# Ruling out fractional charges with products of consecutive integers: 6 electrons in 5 orbitals of thioacetaldehyde

Thioacetaldehyde (C₂H₄S, SMILES CC=S, with its heavy atoms numbered from the left). Bond lengths in Å: C1–C2 1.48; C1–H4 1.09. We keep 6 electrons in 5 atom-centred combinations of RHF/def2-SVP orbitals, and freeze the other 26. They are 1 = sp(C1→H4), 2 = s(H4), 3 = sp(C1→C2), 4 = sp(C2→C1), 5 = p(S). Only h_pp and the Coulomb integrals (pp|qq) are kept, with the mean field of the other repulsion integrals included in h.

H = Σ h_pq E_pq + ½ Σ (pq|rs) (E_pq E_rs − δ_qr E_ps), where E_pq = a†_p↑ a_q↑ + a†_p↓ a_q↓. It is defined by these rounded integrals, in units of 5 millihartree, with h_pq = h_qp and (pq|rs) = (qp|rs) = (rs|pq). Any others are zero.
h11 = −475, h22 = −362, h33 = −487, h44 = −449, h55 = −327
(11|11) = 156, (11|22) = 98, (11|33) = 129, (11|44) = 77, (11|55) = 37, (22|22) = 159, (22|33) = 75, (22|44) = 54, (22|55) = 30, (33|33) = 160, (33|44) = 103, (33|55) = 41, (44|44) = 166, (44|55) = 54, (55|55) = 95

Proved bounds with decimals are rounded down, and the gaps between bounds come from the printed numbers. Means, estimates and other approximate numbers below are rounded one at a time, so a list of them can miss its exact total in the last digit, and one that shows as zero may just be small. The bounds and gains that are used to compare choices come from unrounded coefficients, so a proof with rounded ones can differ from them. Choices that are combined are tuned again together, so their gains do not simply add.

With no hopping, H depends only on the occupations n_p, which are 0, 1 or 2 and add up to 6:
H = Σ h_pp n_p + ½ Σ (pp|pp) n_p (n_p − 1) + Σ_{p<q} (pp|qq) n_p n_q.
Its lowest value E belongs to the best way of assigning whole electrons to the atoms' orbitals. Finding that is hard in general, and a lower bound that is to stay tight as a real molecule's bonds are pulled apart has to solve a problem of this type. The aim is to prove which assignment is best without listing them all.

## Letting the occupations be any real numbers

Eliminate n5 with the total, and complete the square in each of the others. The weights are all positive, and the constant that is left gives E ≥ −1475.25. All the squares vanish when every orbital has the same potential, as in electronegativity equalization, which happens at
n ≈ (1.21, 0.75, 0.89, 1.08, 2.07).

## A good assignment

Rounding these so as to keep their total gives the occupations 11112, with the energy −1472. Now try moving one electron at a time.
From 11112, the best moves change the energy by 30 for 1 → 3, 36 for 2 → 1, 28 for 3 → 1 and 54 for 3 → 4. None of them lowers it, so E ≤ −1472.

## Using that they are integers

Any sum q of occupations, with signs, is an integer, so (q − k)(q − k − 1) ≥ 0 for every integer k. Products of any two of the n_p and 2 − n_p are nonnegative too. We may subtract positive multiples of these from H, so long as its quadratic part stays positive, and complete the squares again. A product can help only if it is negative where the bound is now reached. And if the proof is to be exact, the product must be zero for the best assignment.

So in each round we use the unrounded occupations to evaluate (q − k)(q − k − 1) for every short sum q, with the k that makes it lowest, and every product of two of the n_p and 2 − n_p. Each table below has up to ten of the negative ones, picked to favour those that are short, strongly negative, and zero for our assignment. Rounding their tuned multiples can make the quadratic part negative, so we try five choices of safety margin and number of decimals, and keep the first whose bound rounds up to the highest integer.

## Round 1

With sums of up to three occupations, there are 110 products to choose from.

| product | its value there | gain, if it alone is added (computed) |
| --- | --- | --- |
| (n1 − 1)(n1 − 2) | −0.16 | 0.9 |
| n2 (n2 − 1) | −0.19 | 3.1 |
| n3 (n3 − 1) | −0.09 | 0.2 |
| (n1 + n4 − 2)(n1 + n4 − 3) | −0.20 | 1.0 |
| (n1 + n5 − 3)(n1 + n5 − 4) | −0.20 | 1.2 |
| (n1 − n2)(n1 − n2 − 1) | −0.25 | 2.0 |
| (n1 − n3)(n1 − n3 − 1) | −0.21 | 0.6 |
| (n2 + n3 − 1)(n2 + n3 − 2) | −0.23 | 1.6 |
| (n2 − n4 + 1)(n2 − n4) | −0.22 | 2.2 |
| (n2 − n5 + 2)(n2 − n5 + 1) | −0.22 | 2.1 |

Each of these is zero for 11112.

Tuning all the multiples together, and leaving out those that add little, subtract
13 n2 (n2 − 1) + 6(n2 − n4 + 1)(n2 − n4) + 4(n2 − n5 + 2)(n2 − n5 + 1)
Completing the squares exactly then gives E ≥ −1472.02.

## Result

Every assignment has an integer energy, so the bound can be rounded up. That proves that E = −1472 exactly for this Hamiltonian, and that no assignment is better than 11112. Letting the occupations be any real numbers made the first bound too low by about 16 millihartree.

# The same method for 6 electrons in 5 orbitals of thioacetaldehyde with its C1–C2 bond stretched to 1.70 Å

Thioacetaldehyde (C₂H₄S, SMILES CC=S, with its heavy atoms numbered from the left), with its C1–C2 bond stretched from 1.48 to 1.70 Å. Bond lengths in Å: C1–H4 1.09. We keep 6 electrons in 5 atom-centred combinations of RHF/def2-SVP orbitals, and freeze the other 26. They are 1 = sp(C1→H4), 2 = s(H4), 3 = sp(C1→C2), 4 = sp(C2→C1), 5 = p(S). Only h_pp and the Coulomb integrals (pp|qq) are kept, with the mean field of the other repulsion integrals included in h.

H = Σ h_pq E_pq + ½ Σ (pq|rs) (E_pq E_rs − δ_qr E_ps), where E_pq = a†_p↑ a_q↑ + a†_p↓ a_q↓. It is defined by these rounded integrals, in units of 5 millihartree, with h_pq = h_qp and (pq|rs) = (qp|rs) = (rs|pq). Any others are zero.
h11 = −458, h22 = −354, h33 = −465, h44 = −428, h55 = −321
(11|11) = 158, (11|22) = 99, (11|33) = 125, (11|44) = 69, (11|55) = 34, (22|22) = 160, (22|33) = 74, (22|44) = 50, (22|55) = 28, (33|33) = 149, (33|44) = 90, (33|55) = 39, (44|44) = 156, (44|55) = 54, (55|55) = 95

With no hopping, H depends only on the occupations n_p, which are 0, 1 or 2 and add up to 6:
H = Σ h_pp n_p + ½ Σ (pp|pp) n_p (n_p − 1) + Σ_{p<q} (pp|qq) n_p n_q.
Its lowest value E belongs to the best way of assigning whole electrons to the atoms' orbitals.

## Letting the occupations be any real numbers

Eliminate n5 with the total, and complete the square in each of the others. The weights are all positive, and the constant that is left gives E ≥ −1438.83. All the squares vanish when every orbital has the same potential, as in electronegativity equalization, which happens at
n ≈ (1.10, 0.75, 0.99, 1.13, 2.03).

## A good assignment

Rounding these so as to keep their total gives the occupations 11112, with the energy −1435. Now try moving one electron at a time.
From 11112, the best moves change the energy by 23 for 1 → 3, 37 for 2 → 1, 52 for 2 → 3 and 34 for 3 → 1. None of them lowers it, so E ≤ −1435.

## Round 1

With sums of up to three occupations, there are 110 products to choose from.

| product | its value there | gain, if it alone is added (computed) |
| --- | --- | --- |
| (n1 − 1)(n1 − 2) | −0.09 | 0.2 |
| (n4 − 1)(n4 − 2) | −0.11 | 0.7 |
| n2 (n2 − 1) | −0.19 | 3.1 |
| (n1 + n4 − 2)(n1 + n4 − 3) | −0.17 | 0.6 |
| (n1 − n2)(n1 − n2 − 1) | −0.23 | 1.2 |
| (n2 + n3 − 1)(n2 + n3 − 2) | −0.19 | 0.9 |
| (n2 + n5 − 2)(n2 + n5 − 3) | −0.17 | 1.7 |
| (n2 − n3 + 1)(n2 − n3) | −0.18 | 0.9 |
| (n2 − n4 + 1)(n2 − n4) | −0.23 | 3.0 |
| (n2 − n5 + 2)(n2 − n5 + 1) | −0.20 | 1.6 |

Each of these is zero for 11112.

Tuning all the multiples together, and leaving out those that add little, subtract
5(n2 − n3 + 1)(n2 − n3) + 14(n2 − n4 + 1)(n2 − n4) + 4(n2 − n5 + 2)(n2 − n5 + 1)
Completing the squares exactly then gives E ≥ −1435.02.

## Result

Every assignment has an integer energy, so the bound can be rounded up. That proves that E = −1435 exactly for this Hamiltonian, and that no assignment is better than 11112. Letting the occupations be any real numbers made the first bound too low by about 19 millihartree.

# The same method for 6 electrons in 5 orbitals of thioacetaldehyde with its C1–C2 bond stretched to 2.40 Å

Thioacetaldehyde (C₂H₄S, SMILES CC=S, with its heavy atoms numbered from the left), with its C1–C2 bond stretched from 1.48 to 2.40 Å. Bond lengths in Å: C1–H4 1.09. We keep 6 electrons in 5 atom-centred combinations of RHF/def2-SVP orbitals, and freeze the other 26. They are 1 = sp(C1→H4), 2 = s(H4), 3 = sp(C1→C2), 4 = sp(C2→C1), 5 = p(S). Only h_pp and the Coulomb integrals (pp|qq) are kept, with the mean field of the other repulsion integrals included in h.

H = Σ h_pq E_pq + ½ Σ (pq|rs) (E_pq E_rs − δ_qr E_ps), where E_pq = a†_p↑ a_q↑ + a†_p↓ a_q↓. It is defined by these rounded integrals, in units of 5 millihartree, with h_pq = h_qp and (pq|rs) = (qp|rs) = (rs|pq). Any others are zero.
h11 = −423, h22 = −335, h33 = −407, h44 = −373, h55 = −304
(11|11) = 160, (11|22) = 100, (11|33) = 116, (11|44) = 51, (11|55) = 29, (22|22) = 161, (22|33) = 71, (22|44) = 40, (22|55) = 25, (33|33) = 123, (33|44) = 63, (33|55) = 33, (44|44) = 132, (44|55) = 53, (55|55) = 96

With no hopping, H depends only on the occupations n_p, which are 0, 1 or 2 and add up to 6:
H = Σ h_pp n_p + ½ Σ (pp|pp) n_p (n_p − 1) + Σ_{p<q} (pp|qq) n_p n_q.
Its lowest value E belongs to the best way of assigning whole electrons to the atoms' orbitals.

## Letting the occupations be any real numbers

Eliminate n5 with the total, and complete the square in each of the others. The weights are all positive, and the constant that is left gives E ≥ −1336.90. All the squares vanish when every orbital has the same potential, as in electronegativity equalization, which happens at
n ≈ (1.00, 0.73, 1.12, 1.28, 1.87).

## A good assignment

Rounding these so as to keep their total gives the occupations 11112, with the energy −1329. Now try moving one electron at a time.
From 11112, the best moves change the energy by 14 for 1 → 3, 36 for 2 → 1, 35 for 2 → 3 and 34 for 5 → 4. None of them lowers it, so E ≤ −1329.

## Round 1

With sums of up to three occupations, there are 110 products to choose from.

| product | its value there | gain, if it alone is added (computed) |
| --- | --- | --- |
| (n3 − 1)(n3 − 2) | −0.11 | 0.3 |
| (n4 − 1)(n4 − 2) | −0.20 | 3.3 |
| (n5 − 1)(n5 − 2) | −0.11 | 0.8 |
| n2 (n2 − 1) | −0.20 | 3.8 |
| (n1 + n4 − 2)(n1 + n4 − 3) | −0.20 | 0.9 |
| (n2 + n5 − 2)(n2 + n5 − 3) | −0.24 | 5.0 |
| (n2 − n3 + 1)(n2 − n3) | −0.24 | 2.0 |
| (n2 − n4 + 1)(n2 − n4) | −0.25 | 4.3 |
| (n3 + n4 − 2)(n3 + n4 − 3) | −0.24 | 2.9 |
| (n4 − n5 + 1)(n4 − n5) | −0.24 | 2.4 |

Each of these is zero for 11112.

Tuning all the multiples together, and leaving out those that add little, subtract
17(n4 − 1)(n4 − 2) + 25 n2 (n2 − 1) + 11(n3 + n4 − 2)(n3 + n4 − 3)
Completing the squares exactly then gives E ≥ −1329.02.

## Result

Every assignment has an integer energy, so the bound can be rounded up. That proves that E = −1329 exactly for this Hamiltonian, and that no assignment is better than 11112. Letting the occupations be any real numbers made the first bound too low by about 40 millihartree.

# The same method for one C=C bond and one lone pair of acrylamide with its H6–C1–C2–C3 dihedral at 0°

Acrylamide (C₃H₅NO, SMILES C=CC(N)=O, with its heavy atoms numbered from the left), with its H6–C1–C2–C3 dihedral at 0°. Bond lengths in Å: C1–C2 1.32. We keep 6 electrons in 5 atom-centred combinations of RHF/6-31G orbitals, and freeze the other 32. They are 1 = sp(C1→C2), 2 = sp(C2→C1), 3 = p(N), 4 = p(C1), 5 = p(C2). Only h_pp and the Coulomb integrals (pp|qq) are kept, with the mean field of the other repulsion integrals included in h.

H = Σ h_pq E_pq + ½ Σ (pq|rs) (E_pq E_rs − δ_qr E_ps), where E_pq = a†_p↑ a_q↑ + a†_p↓ a_q↓. It is defined by these rounded integrals, in millihartree, with h_pq = h_qp and (pq|rs) = (qp|rs) = (rs|pq). Any others are zero.
h11 = −2299, h22 = −2447, h33 = −1810, h44 = −2008, h55 = −2217
(11|11) = 836, (11|22) = 553, (11|33) = 161, (11|44) = 616, (11|55) = 401, (22|22) = 851, (22|33) = 204, (22|44) = 405, (22|55) = 619, (33|33) = 601, (33|44) = 149, (33|55) = 220, (44|44) = 601, (44|55) = 328, (55|55) = 604

With no hopping, H depends only on the occupations n_p, which are 0, 1 or 2 and add up to 6:
H = Σ h_pp n_p + ½ Σ (pp|pp) n_p (n_p − 1) + Σ_{p<q} (pp|qq) n_p n_q.
Its lowest value E belongs to the best way of assigning whole electrons to the atoms' orbitals.

## Letting the occupations be any real numbers

Eliminate n5 with the total, and complete the square in each of the others. The weights are all positive, and the constant that is left gives E ≥ −7628.4. All the squares vanish when every orbital has the same potential, as in electronegativity equalization, which happens at
n ≈ (0.73, 0.73, 2.07, 1.13, 1.35).

## A good assignment

Rounding these so as to keep their total gives the occupations 11211, with the energy −7600. Now try moving one electron at a time.
From 11211, the best moves change the energy by 31 for 1 → 4, 181 for 1 → 5, 18 for 2 → 5 and 174 for 4 → 1. None of them lowers it, so E ≤ −7600.

## Round 1

With sums of up to three occupations, there are 110 products to choose from.

| product | its value there | gain, if it alone is added (computed) |
| --- | --- | --- |
| (n4 − 1)(n4 − 2) | −0.11 | 1 |
| (n5 − 1)(n5 − 2) | −0.23 | 9 |
| n1 (n1 − 1) | −0.20 | 6 |
| n2 (n2 − 1) | −0.20 | 6 |
| (n1 + n2 − 1)(n1 + n2 − 2) | −0.25 | 15 |
| (n1 − n4 + 1)(n1 − n4) | −0.24 | 3 |
| (n1 − n5 + 1)(n1 − n5) | −0.24 | 7 |
| (n2 − n4 + 1)(n2 − n4) | −0.24 | 8 |
| (n3 + n5 − 3)(n3 + n5 − 4) | −0.24 | 15 |
| (n4 + n5 − 2)(n4 + n5 − 3) | −0.25 | 12 |

Each of these is zero for 11211.

Tuning all the multiples together, and leaving out those that add little, subtract
53 n1 (n1 − 1) + 15(n1 + n2 − 1)(n1 + n2 − 2) + 74(n3 + n5 − 3)(n3 + n5 − 4)
Completing the squares exactly then gives E ≥ −7601.7.

## Round 2

With the best multiples the quadratic part becomes flat in some directions, so the bound is now reached on a whole line or plane, and what matters is a product's mean over a distribution there. The distribution that the products so far can't rule out has means and variances of about
(1.00, 1.00, 2.07, 0.99, 0.95) and (0.00, 0.01, 0.00, 0.00, 0.01).

| product | its mean there | gain, if it alone is added (computed) |
| --- | --- | --- |
| (n3 − 2)(n3 − 3) | −0.06 | 2 |
| n3 (2 − n3) | −0.14 | 2 |
| n5 (n5 − 1) | −0.04 | 0 |
| (n1 + n3 − 3)(n1 + n3 − 4) | −0.06 | 0 |
| (n3 − n4 − 1)(n3 − n4 − 2) | −0.06 | 1 |
| (n3 − n5 − 1)(n3 − n5 − 2) | −0.09 | 0 |
| (n4 + n5 − 1)(n4 + n5 − 2) | −0.06 | 0 |
| (n1 + n3 − n5 − 2)(n1 + n3 − n5 − 3) | −0.10 | 0 |
| (n2 + n5 − n3 + 1)(n2 + n5 − n3) | −0.10 | 1 |
| (n3 − n4 − n5)(n3 − n4 − n5 − 1) | −0.11 | 1 |

Each of these is zero for 11211.

Tuning all the multiples together, and leaving out those that add little, subtract in all
47 n1 (n1 − 1) + 24(n1 + n2 − 1)(n1 + n2 − 2) + 66(n3 + n5 − 3)(n3 + n5 − 4) + 48(n3 − 2)(n3 − 3)
Completing the squares exactly then gives E ≥ −7600.1.

## Result

Every assignment has an integer energy, so the bound can be rounded up. That proves that E = −7600 exactly for this Hamiltonian, and that no assignment is better than 11211. Letting the occupations be any real numbers made the first bound too low by about 28 millihartree.

# The same method for one C=C bond and one lone pair of acrylamide with its H6–C1–C2–C3 dihedral at 65°

Acrylamide (C₃H₅NO, SMILES C=CC(N)=O, with its heavy atoms numbered from the left), turned about its C1–C2 bond so that the dihedral H6–C1–C2–C3 is 65° (from 0°). Bond lengths in Å: C1–C2 1.32. We keep 6 electrons in 5 atom-centred combinations of RHF/6-31G orbitals, and freeze the other 32. They are 1 = sp(C1→C2), 2 = sp(C2→C1), 3 = p(N), 4 = p(C1), 5 = p(C2). Only h_pp and the Coulomb integrals (pp|qq) are kept, with the mean field of the other repulsion integrals included in h.

H = Σ h_pq E_pq + ½ Σ (pq|rs) (E_pq E_rs − δ_qr E_ps), where E_pq = a†_p↑ a_q↑ + a†_p↓ a_q↓. It is defined by these rounded integrals, in millihartree, with h_pq = h_qp and (pq|rs) = (qp|rs) = (rs|pq). Any others are zero.
h11 = −2302, h22 = −2453, h33 = −1812, h44 = −2001, h55 = −2215
(11|11) = 836, (11|22) = 554, (11|33) = 161, (11|44) = 616, (11|55) = 399, (22|22) = 852, (22|33) = 204, (22|44) = 406, (22|55) = 613, (33|33) = 604, (33|44) = 150, (33|55) = 221, (44|44) = 600, (44|55) = 325, (55|55) = 593

With no hopping, H depends only on the occupations n_p, which are 0, 1 or 2 and add up to 6:
H = Σ h_pp n_p + ½ Σ (pp|pp) n_p (n_p − 1) + Σ_{p<q} (pp|qq) n_p n_q.
Its lowest value E belongs to the best way of assigning whole electrons to the atoms' orbitals.

## Letting the occupations be any real numbers

Eliminate n5 with the total, and complete the square in each of the others. The weights are all positive, and the constant that is left gives E ≥ −7634.6. All the squares vanish when every orbital has the same potential, as in electronegativity equalization, which happens at
n ≈ (0.78, 0.70, 2.05, 1.06, 1.41).

## A good assignment

Rounding these so as to keep their total gives the occupations 11211, with the energy −7606. Now try moving one electron at a time.
From 11211, the best moves change the energy by 41 for 1 → 4, 169 for 1 → 5, 16 for 2 → 5 and 163 for 4 → 1. None of them lowers it, so E ≤ −7606.

## Round 1

With sums of up to three occupations, there are 110 products to choose from.

| product | its value there | gain, if it alone is added (computed) |
| --- | --- | --- |
| (n5 − 1)(n5 − 2) | −0.24 | 12 |
| n1 (n1 − 1) | −0.17 | 4 |
| n2 (n2 − 1) | −0.21 | 8 |
| (n1 + n2 − 1)(n1 + n2 − 2) | −0.25 | 16 |
| (n1 − n5 + 1)(n1 − n5) | −0.23 | 6 |
| (n2 − n4 + 1)(n2 − n4) | −0.23 | 6 |
| (n3 + n5 − 3)(n3 + n5 − 4) | −0.25 | 18 |
| (n3 − n5)(n3 − n5 − 1) | −0.23 | 6 |
| (n4 + n5 − 2)(n4 + n5 − 3) | −0.25 | 11 |
| (n4 − n5 + 1)(n4 − n5) | −0.23 | 4 |

Each of these is zero for 11211.

Tuning all the multiples together, and leaving out those that add little, subtract
39 n1 (n1 − 1) + 21(n1 + n2 − 1)(n1 + n2 − 2) + 75(n3 + n5 − 3)(n3 + n5 − 4)
Completing the squares exactly then gives E ≥ −7607.2.

## Round 2

With the best multiples the quadratic part becomes flat in some directions, so the bound is now reached on a whole line or plane, and what matters is a product's mean over a distribution there. The distribution that the products so far can't rule out has means and variances of about
(1.00, 0.98, 2.05, 0.95, 1.03) and (0.00, 0.05, 0.00, 0.01, 0.07).

| product | its mean there | gain, if it alone is added (computed) |
| --- | --- | --- |
| (n3 − 2)(n3 − 3) | −0.05 | 1 |
| n3 (2 − n3) | −0.11 | 1 |
| n4 (n4 − 1) | −0.04 | 0 |
| (n1 + n3 − 3)(n1 + n3 − 4) | −0.04 | 0 |
| (n1 + n4 − 1)(n1 + n4 − 2) | −0.05 | 0 |
| (n1 − n3 + 2)(n1 − n3 + 1) | −0.05 | 1 |
| (n3 − n4 − 1)(n3 − n4 − 2) | −0.08 | 1 |
| (n1 + n3 − n4 − 2)(n1 + n3 − n4 − 3) | −0.06 | 0 |
| (n1 + n4 − n3 + 1)(n1 + n4 − n3) | −0.10 | 1 |
| (n2 + n3 − n4 − 2)(n2 + n3 − n4 − 3) | −0.07 | 0 |

Each of these is zero for 11211.

Tuning all the multiples together, and leaving out those that add little, subtract in all
30(n1 + n2 − 1)(n1 + n2 − 2) + 64(n3 + n5 − 3)(n3 + n5 − 4) + 22(n1 + n4 − 1)(n1 + n4 − 2) + 31(n1 − n3 + 2)(n1 − n3 + 1)
Completing the squares exactly then gives E ≥ −7606.1.

## Result

Every assignment has an integer energy, so the bound can be rounded up. That proves that E = −7606 exactly for this Hamiltonian, and that no assignment is better than 11211. Letting the occupations be any real numbers made the first bound too low by about 29 millihartree.

# The same method for one C=C bond and one lone pair of acrylamide with its H6–C1–C2–C3 dihedral at 88°

Acrylamide (C₃H₅NO, SMILES C=CC(N)=O, with its heavy atoms numbered from the left), turned about its C1–C2 bond so that the dihedral H6–C1–C2–C3 is 88° (from 0°). Bond lengths in Å: C1–C2 1.32. We keep 6 electrons in 5 atom-centred combinations of RHF/6-31G orbitals, and freeze the other 32. They are 1 = sp(C1→C2), 2 = sp(C2→C1), 3 = p(N), 4 = p(C1), 5 = p(C2). Only h_pp and the Coulomb integrals (pp|qq) are kept, with the mean field of the other repulsion integrals included in h.

H = Σ h_pq E_pq + ½ Σ (pq|rs) (E_pq E_rs − δ_qr E_ps), where E_pq = a†_p↑ a_q↑ + a†_p↓ a_q↓. It is defined by these rounded integrals, in millihartree, with h_pq = h_qp and (pq|rs) = (qp|rs) = (rs|pq). Any others are zero.
h11 = −2289, h22 = −2453, h33 = −1821, h44 = −1983, h55 = −2210
(11|11) = 837, (11|22) = 554, (11|33) = 161, (11|44) = 615, (11|55) = 392, (22|22) = 853, (22|33) = 204, (22|44) = 406, (22|55) = 595, (33|33) = 607, (33|44) = 151, (33|55) = 224, (44|44) = 597, (44|55) = 319, (55|55) = 564

With no hopping, H depends only on the occupations n_p, which are 0, 1 or 2 and add up to 6:
H = Σ h_pp n_p + ½ Σ (pp|pp) n_p (n_p − 1) + Σ_{p<q} (pp|qq) n_p n_q.
Its lowest value E belongs to the best way of assigning whole electrons to the atoms' orbitals.

## Letting the occupations be any real numbers

Eliminate n5 with the total, and complete the square in each of the others. The weights are all positive, and the constant that is left gives E ≥ −7650.0. All the squares vanish when every orbital has the same potential, as in electronegativity equalization, which happens at
n ≈ (0.80, 0.64, 2.01, 0.96, 1.59).

## A good assignment

Rounding these so as to keep their total gives the occupations 11211, with the energy −7609. Now try moving one electron at a time.
From 11211, the best moves change the energy by 47 for 1 → 4, 122 for 1 → 5, 3 for 2 → 5 and 130 for 4 → 5. None of them lowers it, so E ≤ −7609.

## Round 1

With sums of up to three occupations, there are 110 products to choose from.

| product | its value there | gain, if it alone is added (computed) |
| --- | --- | --- |
| (n5 − 1)(n5 − 2) | −0.24 | 12 |
| n1 (n1 − 1) | −0.16 | 3 |
| n2 (n2 − 1) | −0.23 | 12 |
| (n1 + n2 − 1)(n1 + n2 − 2) | −0.25 | 14 |
| (n1 + n5 − 2)(n1 + n5 − 3) | −0.24 | 5 |
| (n2 + n3 − 2)(n2 + n3 − 3) | −0.23 | 8 |
| (n2 + n4 − 1)(n2 + n4 − 2) | −0.24 | 6 |
| (n3 + n5 − 3)(n3 + n5 − 4) | −0.24 | 14 |
| (n3 − n5)(n3 − n5 − 1) | −0.24 | 8 |
| (n4 + n5 − 2)(n4 + n5 − 3) | −0.25 | 10 |

Each of these is zero for 11211.

Tuning all the multiples together, and leaving out those that add little, subtract
29 n1 (n1 − 1) + 41 n2 (n2 − 1) + 35(n1 + n2 − 1)(n1 + n2 − 2) + 34(n3 + n5 − 3)(n3 + n5 − 4)
Completing the squares exactly then gives E ≥ −7620.4.

## Round 2

With the best multiples the quadratic part becomes flat in some directions, so the bound is now reached on a whole line or plane, and what matters is a product's mean over a distribution there. The distribution that the products so far can't rule out has means and variances of about
(1.00, 0.63, 2.02, 0.77, 1.58) and (0.00, 0.23, 0.00, 0.00, 0.27).

| product | its mean there | gain, if it alone is added (computed) |
| --- | --- | --- |
| n4 (n4 − 1) | −0.18 | 4 |
| (n1 + n4 − 1)(n1 + n4 − 2) | −0.18 | 11 |
| (n1 − n4)(n1 − n4 − 1) | −0.18 | 1 |
| (n2 + n5 − 2)(n2 + n5 − 3) | −0.16 | 7 |
| (n3 + n4 − 2)(n3 + n4 − 3) | −0.16 | 3 |
| (n3 − n4 − 1)(n3 − n4 − 2) | −0.19 | 3 |
| (n1 + n3 − n4 − 2)(n1 + n3 − n4 − 3) | −0.19 | 1 |
| (n1 + n4 − n3 + 1)(n1 + n4 − n3) | −0.19 | 6 |
| (n2 + n3 + n5 − 4)(n2 + n3 + n5 − 5) | −0.18 | 11 |
| (n2 + n5 − n4 − 1)(n2 + n5 − n4 − 2) | −0.25 | 6 |

Each of these is zero for 11211.

Tuning all the multiples together, and leaving out those that add little, subtract in all
19 n1 (n1 − 1) + 34 n2 (n2 − 1) + 36(n1 + n2 − 1)(n1 + n2 − 2) + 40(n3 + n5 − 3)(n3 + n5 − 4) + 47(n2 + n5 − 2)(n2 + n5 − 3) + 44(n1 + n4 − n3 + 1)(n1 + n4 − n3)
Completing the squares exactly then gives E ≥ −7609.1.

## Result

Every assignment has an integer energy, so the bound can be rounded up. That proves that E = −7609 exactly for this Hamiltonian, and that no assignment is better than 11211. Letting the occupations be any real numbers made the first bound too low by about 41 millihartree.